14 s and d bosons between the U(5), O(6) and SU(3) limits: the lowest L = 0 level

In the interacting boson model of a nucleus, 14 bosons occupy one s and five d states. With n_d the number of d bosons, d̃_m = (−1)^m d_(−m) and T_k = [d† × d̃] coupled to rank k,
H = 50 n_d − Q·Q, Q = d†s + s†d̃ − 0.8 (√7/2) T₂,
in units of the quadrupole strength. Bound E, the lowest energy with angular momentum L = 0.

After allowing for any numerical error, bounds are rounded outwards (lower ones down, upper ones up), and gaps come from the printed numbers. In the pair matrices, diagonal elements are rounded down, and the others away from zero.

Q = 0.2 Q′ + 0.8 Q″ mixes generators of O(6) and SU(3), so Q·Q = 0.2 Q′·Q′ + 0.8 Q″·Q″ − 0.28 T₂·T₂. In the labels σ of O(6) and τ of O(5), Q′·Q′ = σ(σ + 4) − τ(τ + 3), while Q″·Q″ = C/2 − 3L(L + 1)/8 with the SU(3) Casimir C = λ² + μ² + λμ + 3λ + 3μ, and T₂·T₂ = [4n_d(n_d + 5) − 4τ(τ + 3) + L(L + 1)]/14. So at L = 0, H = f − 0.2 σ(σ + 4) − 0.4 C, with f = 50.4 n_d + 0.08 n_d² + 0.12 τ(τ + 3), and E is at least the sum of the parts' minima. This L allows τ = 0, 3, 6, 9, 12 with n_d = τ, τ + 2, …, and f is least at n_d = 0, τ = 0. With σ ≤ 14 and C ≤ 28·31 (at λ = 28, μ = 0), E ≥ 0 − 50.4 − 347.2 ≥ −397.60. The first two parts both conserve τ, and together are tridiagonal in n_d, since σ(σ + 4) = 14·18 − P†P with P = d̃·d̃ − s². At τ = 0 the diagonal is (−14, 79.12, 176.08, 276.88, 381.52, 490, 602.32, 718.48) and the off-diagonal −0.2·(√1820, √3696, √4860, √4928, √3900, √2160, √476), with no eigenvalue below −14.79. Next, τ = 3 has none below 124.70, τ = 6 none below 271.83 and τ = 9 none below 426.30, nor does the remaining τ. So E ≥ −14.79 − 347.2 ≥ −361.99.

H is also a sum over 91 pairs, once one-body terms are shared among 13 partners. On the pair states (s², d²) of spin 0, (sd, d²) of spin 2 and d² of spin 4, the pair Hamiltonian, rounded so that its lowest eigenvalues can only fall, is [−0.7693, −4.4722; −4.4722, 5.1261], [1.2984, 2.9934; 2.9934, 7.8461] and 6.7261, with lowest eigenvalues ≥ −3.1779, 0.1362 and 6.7261. So E ≥ 91·(−3.1779) ≥ −289.19. Fixing ⟨L·L⟩ = 0 gives −172.66. That optimum is no state, since its unrounded moments give ⟨|d†s − s†d̃|²⟩ ≈ −117 and ⟨T₃·T₃⟩ ≈ −10.

Squares of one-body operators can't be negative, so they can be subtracted from H first, as can any multiple of L·L, which vanishes in this sector. The best choice, rounded, is O₁†·O₁ + 0.835 L·L, with O₁ = −0.51 d†s + 1.1 s†d̃ + 0.5 (√7/2) T₂. The pair matrices become [−0.9694, −1.9633; −1.9633, 13.2469], [−0.7838, 2.4415; 2.4415, 12.0194] and −1.2281, with lowest eigenvalues ≥ −1.2356, −1.2336 and −1.2281. So E ≥ 91·(−1.2356) ≥ −112.44. Unrounded, the bound is −112.38. Reoptimized, it falls to −138.59 without the squares of rank 2, while any other one kind can be left out to these digits.

The lowest L = 0 states of the three symmetry limits, and diagonalization (588 states), give upper bounds. The relaxations' moments are uncertified.
source | bound on E | ⟨n_d⟩ | ⟨n_d²⟩ | ⟨Q·Q⟩
U(5) vibrator | ≤ −69.99 | 0 | 0 | 70.00
O(6) γ-soft rotor | ≤ 28.60 | 6.07 | 40.73 | 274.74
SU(3) rotor | ≤ 68.88 | 8.99 | 84.12 | 380.51
diagonalization | ≤ −108.50 | 1.72 | 6.07 | 194.25
with squares (40 ms) | ≥ −112.38 | 2.00 | 7.57 | 212.13
pairs and L·L (20 ms) | ≥ −172.66 | 1.75 | 24.47 | 260.04
So −112.38 ≤ E ≤ −108.50, with the lower bound from the unrounded squares, which aren't printed. Relative to the quadrupole energy 194.25, the gaps are 149% for the separate Casimirs, 130% for the tridiagonal bound, 33% for pairs with ⟨L·L⟩ fixed and 2.0% with squares.

Two lower bounds and the upper bound, for even L up to 8:
L | tridiagonal | with squares | E ≤
0 | −361.99 | −112.38 | −108.50
2 | −314.44 | −107.35 | −92.60
4 | −263.46 | −95.48 | −69.60
6 | −209.06 | −76.60 | −40.04
8 | −151.25 | −50.62 | −4.58
E(2) − E(0) lies between 1.15 and 19.78, and the ratio [E(4) − E(0)]/[E(2) − E(0)] between 0.81 and 33.83.